Saturation field of competing exchange on the line graph of the ruby lattice, J = (1, 1, −1, 1)

Spins 1/2 sit on the infinite line graph of the ruby lattice (a site on each of its bonds, with two sites joined if those bonds meet). Its 2D cell has twelve sites (A1 to A6, B1 to B6), and B5(−1,0) is B5 shifted by (−1,0) cells. Each cell's 36 bonds form four symmetry classes:
class 1, J₁ = 1: A1–B1, A1–B2, A2–B5(−1,0), A2–B6, A3–B1, A3–B2, A4–B3, A4–B4(0,1), A5–B3(0,−1), A5–B4, A6–B5, A6–B6(1,0) (making squares)
class 2, J₂ = 1: A1–B3, A1–B6, A2–B1, A2–B3(−1,0), A3–B4, A3–B5, A4–B2, A4–B6(0,1), A5–B1, A5–B5(0,−1), A6–B2, A6–B4(1,0) (making dodecagons)
class 3, J₃ = −1: A1–A2, A1–A4, A2–A5(−1,1), A3–A5, A3–A6, A4–A6(−1,1) (making hexagons)
class 4, J₄ = 1: B1–B4, B1–B6, B2–B3, B2–B5, B3–B5, B4–B6 (making triangles)
H = Σ J Sᵢ·Sⱼ − h Σ Sᶻᵢ counts each bond once, with ħ = 1. Bound h*, the least h at which the fully polarized state is a ground state.

Bounds are rounded outwards (lower ones down, upper ones up), and a tiny safety margin can shift even round values. Gaps come from the printed bounds.

Let p₁, p₂, p₃, p₄ average the singlet projector Π = 1/4 − S·S by class, and n average ν = 1/2 − Sᶻ. A cell's energy exceeds the polarized state's by −12p₁ − 12p₂ + 6p₃ − 6p₄ + 12hn. Since 0 ≤ Πᵢⱼ ≤ νᵢ + νⱼ, and the antiferromagnetic couplings sum to 4 at A1 and 6 at B1, h* ≤ 6.

Give a magnon, or one flipped spin, the amplitudes u = −1, −1, −1, −1, −1, −1, 1, 1, 1, 1, 1, 1 on A1, A2, A3, A4, A5, A6, B1, B2, B3, B4, B5, B6 in every cell. A bond's Π is then (Δu)²/2, and by class Σ(Δu)² is 12 × 2² = 48, 12 × 2² = 48, 0 and 0. So h* ≥ (48 + 48)/(2 × 12) = 4.

A search for compact bound states of two, three or four magnons found none that beats one magnon.

Spread the coefficients of −12p₁ − 12p₂ + 6p₃ − 6p₄ + 12hn over a cluster to make an operator W, perhaps with added terms whose weights cancel over equivalent places. If W ≥ 0, then summing its symmetry copies shows that no state lies below the polarized one, so h* ≤ h. Here is one of 12 clusters tried with tuned weights, the best trade-off of bound and simplicity in its size range:
I, a triangle with one of its nine neighbours: A5, B1, B4, A2(1,−1)
The table has the best h at which a search by Newton's method certified each, to 0.001, with the number of free weights in brackets.
cluster | sites | equal weights | tuned weights | added pair terms | added three-site terms | gap relative to 4.000 | seconds
I | 4 | 5.465 | 4.001 (2) | none free | none free | 0.025% | 0.2

At h = 4.01, number the sites of I from 1 to 4 and share out these weights evenly:
Π, class 1, total −12: −12 over 1–3
Π, class 2, total −12: −12 over 1–2
Π, class 3, total 6: 6 over 1–4
Π, class 4, total −6: −6 over 2–3
ν, A sites, total 24.06: 24.06 over 1; 0 over 4
ν, B sites, total 24.06: 12.06 over 2; 12 over 3
With 1 to 4 flipped spins, W's lowest levels are 0.0088, 1.7, 11, 48. Interval Cholesky factorization proves W ≥ 0.0087 outside the polarized state, where it vanishes, so h* ≤ 4.01. The table's 4.001 comes from a separate certificate at that h, with the weights tuned to seven decimals.

The best upper bound is the table's entry for I with tuned weights, whose certificate isn't printed. So 4.000 ≤ h* ≤ 4.001. The two sides are only 0.001 apart.